Casimir inequalities for a spin-½ Heisenberg strip with four sites, one pentagon and one pendant spin per cell

Each cell n ∈ ℤ has spins aₙ, bₙ, cₙ and dₙ of length ½ (ħ = 1), and

H = Σₙ [4 (aₙ·bₙ + aₙ·dₙ + bₙ·cₙ + dₙ·bₙ₊₁) + 3 bₙ·aₙ₊₁].

Bound the ground-state energy per cell, e, in exact rationals by adding angular momenta.

Bounds and percentage ranges are rounded outwards (lower ends down, upper ends up), but a fraction's decimal after ≈ is rounded to the nearest. The gap and percentages come from the printed bounds.

Averaged over n, let x = ⟨aₙ·bₙ⟩, y = ⟨aₙ·dₙ⟩, z = ⟨bₙ·cₙ⟩, u = ⟨bₙ·aₙ₊₁⟩ and v = ⟨dₙ·bₙ₊₁⟩, so that e = 4x + 4y + 4z + 3u + 4v. A block here is two groups of spins, with one coupling inside each and one between them. The pairs in a group of total length A add up to [A(A + 1) − Σs(s + 1)]/2, and groups of lengths A ≥ B have a scalar product in [−B(A + 1), AB]. A block's lowest level is a linear inequality on the means, and a linear program combines these.

Single bonds give x ≥ −3/4, y ≥ −3/4, z ≥ −3/4, u ≥ −3/4 and v ≥ −3/4, so e ≥ −3 − 3 − 3 − 9/4 − 3 = −57/4 = −14.25.

Blocks of three spins:
- a₁·(b₁ + d₁) ≥ −½×(1 + 1), so x + y ≥ −1 (the last optimum had −3/2).
- b₂·(d₁ + a₂) ≥ −½×(1 + 1), so x + v ≥ −1 (was −3/2).
- d₁·(a₁ + b₂) ≥ −½×(1 + 1), so y + v ≥ −1 (was −3/2).
- b₁·(c₁ + a₂) ≥ −½×(1 + 1), so z + u ≥ −1 (was −3/2).
- b₂·(d₁ + c₂) ≥ −½×(1 + 1), so z + v ≥ −1 (was −3/2).
Then e = (5/2)(x + y) + (3/2)(x + v) + (3/2)(y + v) + 3(z + u) + (z + v) ≥ −5/2 − 3/2 − 3/2 − 3 − 1 = −19/2 = −9.5. An optimal point is x = −1/2, y = −1/2, z = −1/2, u = −1/2, v = −1/2.

Blocks of four spins:
- b₁·(a₁ + c₁ + a₂) ≥ −½×(3/2 + 1), so x + z + u ≥ −5/4 (was −3/2).
- b₂·(d₁ + a₂ + c₂) ≥ −½×(3/2 + 1), so x + z + v ≥ −5/4 (was −3/2).
Then e = (x + y) + 2(x + z + u) + (x + z + v) + 3(y + v) + (z + u) ≥ −1 − 5/2 − 5/4 − 3 − 1 = −35/4 = −8.75. An optimal point is x = −1/4, y = −3/4, z = −3/4, u = −1/4, v = −1/4. Such blocks of five or six gain nothing in x, y, z, u and v alone.

Bring in the uncoupled p = ⟨dₙ·aₙ₊₁⟩, q = ⟨aₙ·cₙ⟩, r = ⟨bₙ·dₙ⟩ and t = ⟨dₙ·cₙ₊₁⟩, which must cancel in the end:
- (a₁ + b₁ + d₁)² ≥ 3/4 (spin ½ or more) puts its three pairs' sum at or above (3/4 − 3×3/4)/2, so x + y + r ≥ −3/4.
- With d₁ + a₂ + c₂ of length ½ or 3/2, 3 b₂·(d₁ + a₂ + c₂) + d₁·a₂ + d₁·c₂ + a₂·c₂ is at least −9/4 − 3/4 = −3 or −15/4 + 3/4 = −3, so 3x + 3z + 3v + p + q + t ≥ −3.
- a₂·(b₁ + d₂) ≥ −½×(1 + 1), so y + u ≥ −1.
- With b₁ + a₂ of length 0 or 1, −2 d₁·(b₁ + a₂) + b₁·a₂ is at least 0 − 3/4 = −3/4 or −1 + 1/4 = −3/4, so u − 2p − 2r ≥ −3/4.
- With d₁ + a₂ of length 0 or 1, −2 c₂·(d₁ + a₂) + d₁·a₂ is at least 0 − 3/4 = −3/4 or −1 + 1/4 = −3/4, so p − 2q − 2t ≥ −3/4.
Then e = (4/3)(x + y + r) + (8/9)(3x + 3z + 3v + p + q + t) + (1/3)y + (y + u) + (4/3)(y + v) + (4/3)(z + u) + (2/3)(u − 2p − 2r) + (4/9)(p − 2q − 2t) ≥ −1 − 8/3 − 1/4 − 1 − 4/3 − 4/3 − 1/2 − 1/3 = −101/12 ≈ −8.4167. An optimal point is x = −1/6, y = −3/4, z = −3/4, u = −1/4, v = −1/4, p = 1/12, q = 1/6, r = 1/6, t = 1/4.

All two-group blocks of up to six among seven consecutive spins (ordered a₁, b₁, c₁, d₁, a₂, …), with 24 unknowns, give e ≥ −293/36 ≈ −8.1389 from 12 inequalities, a separate certificate that is not printed. The uncoupled p, q, r and t were picked with hindsight, by trying subsets of the means in this program's certificate.

From above, take products of blocks in which two groups at full length are coupled to their least total spin. The projection theorem gives the moments, and a bond between blocks has their product. Periods of 1 and 2 cells were searched.
- Single spins, repeated every two cells: point a₁, c₁, b₂, d₂ up and b₁, d₁, a₂, c₂ down. Then x = −1/4, y = −1/4, z = −1/4, u = 1/4 and v = −1/4, so e ≤ −13/4 = −3.25.
- Pairs, repeated every cell: couple a₁ with d₁ to a singlet, so that ⟨a₁·d₁⟩ = −3/4; likewise b₁ with c₁. Then x = 0, y = −3/4, z = −3/4, u = 0 and v = 0, so e ≤ −6.
- Up to five spins: nothing lower was found.

Numerically, locally translation-invariant density matrices on 11 spins certify e ≥ −7.124 (0.9 s for the best cluster tried), and a matrix-product state of bond dimension 32 certifies e ≤ −7.069 (1 s). The gap between the rational bounds −293/36 (from all two-group blocks) and −6 is 2.139, about 30% of |e| ≈ 7.069. By the numerical bounds, the rational lower bound's own error is 47 to 51% of that gap.

The matrix-product state has x = −0.1945, y = −0.6217, z = −0.6146, u = −0.1365, v = −0.2343, p = 0.0284, q = 0.1452, r = 0.1286 and t = 0.1751 (uncertified). Its excess over −101/12 is the sum of each inequality's slack times its multiplier:

inequality | slack | multiplier | product
x + y + r ≥ −3/4 | 0.0624 | 4/3 | 0.0832
3x + 3z + 3v + p + q + t ≥ −3 | 0.2185 | 8/9 | 0.1942
y ≥ −3/4 | 0.1283 | 1/3 | 0.0428
y + u ≥ −1 | 0.2418 | 1 | 0.2418
y + v ≥ −1 | 0.1440 | 4/3 | 0.1920
z + u ≥ −1 | 0.2489 | 4/3 | 0.3319
u − 2p − 2r ≥ −3/4 | 0.2995 | 2/3 | 0.1997
p − 2q − 2t ≥ −3/4 | 0.1378 | 4/9 | 0.0612

These products, from the rounded means, add up to 1.3468.

With coupling J on the x, y, z and v bonds, e = Jx + Jy + Jz + 3u + Jv. Keep to coupled pairs. Other blocks then matter too:
- b₂·(d₁ + a₃) ≥ −½×(1 + 1), so u + v ≥ −1.
- b₂·(d₁ + a₂ + a₃) ≥ −½×(3/2 + 1), so x + u + v ≥ −5/4.
- b₂·(d₁ + c₂ + a₃) ≥ −½×(3/2 + 1), so z + u + v ≥ −5/4.
- a₂·(b₁ + b₂ + d₂) ≥ −½×(3/2 + 1), so x + y + u ≥ −5/4.

J | optimal x, y, z, u, v | e ≥
0 to 3/2 | −1/4, −1/4, −1/4, −3/4, −1/4 | −9/4 − J
3/2 to 12 | −1/4, −3/4, −3/4, −1/4, −1/4 | −3/4 − 2J